12 repelling beads joined by 11 springs into a tree

Classical beads a to l move in three dimensions. Each of the springs ab, bc, bk, bl, cd, cg, ch, ci, cj, de, df has the energy r²/2, and each of the 66 pairs of beads adds 1/r, r being their distance. Springs can cross. Enclose the lowest energy E₀.

Bounds are rounded outwards (lower ones down, upper ones up), the best c down, and energies in other dimensions up. Unless stated otherwise, gaps come from the printed bounds.

For any w > 0, 1/r ≥ m(w) − wr²/2 with m = (3/2)w^(1/3), and equality at w = 1/r³. Giving each pair a weight w leaves Σ m(w) plus a quadratic form in the positions, with the matrix Ω = L − L(w), where L is the springs' graph Laplacian and L(w) that of the weights. So Ω ⪰ 0 proves E₀ ≥ Σ m(w).

Equal weights. The degrees are 1, 4, 6, 3, 1, 1, 1, 1, 1, 1, 1, 1, and det(λ − L) = λ(λ − 1)⁶(λ² − 5λ + 2)(λ³ − 11λ² + 28λ − 6). Its lowest nonzero root, 0.2356, must cover the eigenvalue 12w of L(w), so w = 0.01963 (rounded down) and E₀ ≥ 26.70.

Paths. There are 11, 24, 25, 6 pairs at graph distances D = 1, 2, 3, 4. Try w = c/D³. By Cauchy–Schwarz a pair's r² is at most D times the sum of r² along a shortest path, so it loads each spring there by c/D², shared equally among such paths. The loads, divided by c, are
bc: 1 + 8/4 + 17/9 + 6/16 = 5.2639
cd: 1 + 7/4 + 13/9 + 6/16 = 4.5694
cg ch ci cj: 1 + 5/4 + 5/9 = 2.8056
ab bk bl: 1 + 3/4 + 5/9 + 2/16 = 2.4306
de df: 1 + 2/4 + 5/9 + 3/16 = 2.2431
Loads up to 1 keep Ω ⪰ 0, so c ≈ 0.1900. The unrounded c gives m ≈ 0.8623, 0.4311, 0.2874, 0.2156 and E₀ ≥ 28.31. Testing Ω directly allows c = 0.3055, for 33.16.

Free weights. E is convex in the Gram matrix of the beads, so its minimum in 11 dimensions is easy to find, and its unrounded distances give the best w, here rounded down.
pairs | D | r | w | m | r in 3D
ab bk bl | 1 | 1.340 | 0.415 | 1.1189 | 1.34
bc | 1 | 2.170 | 0.0978 | 0.6911 | 2.22
cd | 1 | 1.981 | 0.128 | 0.7560 | 2.04
cg ch ci cj | 1 | 1.398 | 0.365 | 1.0720 | 1.37
de df | 1 | 1.293 | 0.462 | 1.1596 | 1.30
ac ck cl | 2 | 3.146 | 0.0321 | 0.4767 | 3.21
ak al kl | 2 | 1.884 | 0.149 | 0.7952 | 1.86
bd | 2 | 3.782 | 0.0184 | 0.3960 | 4.26
bg bh bi bj | 2 | 2.795 | 0.0458 | 0.5367 | 2.66–2.67
ce cf | 2 | 3.066 | 0.0346 | 0.4888 | 3.14
dg dh di dj | 2 | 2.557 | 0.0598 | 0.5866 | 2.40–2.41
ef | 2 | 1.734 | 0.191 | 0.8638 | 1.70
gh gi gj hi hj ij | 2 | 2.118 | 0.105 | 0.7077 | 1.92–2.73
ad dk dl | 3 | 4.643 | 0.00999 | 0.3231 | 5.18
ag ah ai aj gk gl hk hl ik il jk jl | 3 | 3.661 | 0.0203 | 0.4092 | 3.12–3.92
be bf | 3 | 4.753 | 0.00931 | 0.3156 | 5.31
eg eh ei ej fg fh fi fj | 3 | 3.509 | 0.0231 | 0.4272 | 3.12–3.60
ae af ek el fk fl | 4 | 5.556 | 0.00583 | 0.2700 | 6.04–6.34
Ω has the diagonal 0.152, 2.437, 4.149, 1.66, 0.193, 0.193, 0.107, 0.107, 0.107, 0.107, 0.152, 0.152, and exact elimination finds only the positive pivots 0.152, 0.186, 0.886, 1.19, 0.001, 0.0007, 0.002, 0.002, 0.001, 0.0009, 0.002. So E₀ ≥ 37.75. Weights of 14 digits (0.02 s) give 37.77, and with the best of 150 descents in 3D,
37.77 ≤ E₀ ≤ 38.04.

Relative to the upper bound, the gap is 30% with equal weights, 26% with paths, 13% with the best c and 0.71% with free weights. The relaxed optimum spans 8 dimensions (numerically), with Σx² = 42.9, 6.97, 2.24, 2.24, 2.24, 1.77, 1.77, 1.50 along its principal axes. The trial has Σx² = 54.1, 6.86, 5.51. Of the gap, from unrounded values, under 0.1% is the quadratic form Ω, and the tangents lose over 99.9%, led by the rows of gh (48.9%), ag (15.9%) and eg (9.6%). The best energies found in 1D (46.47) and in 2D (39.09) obey the same bound.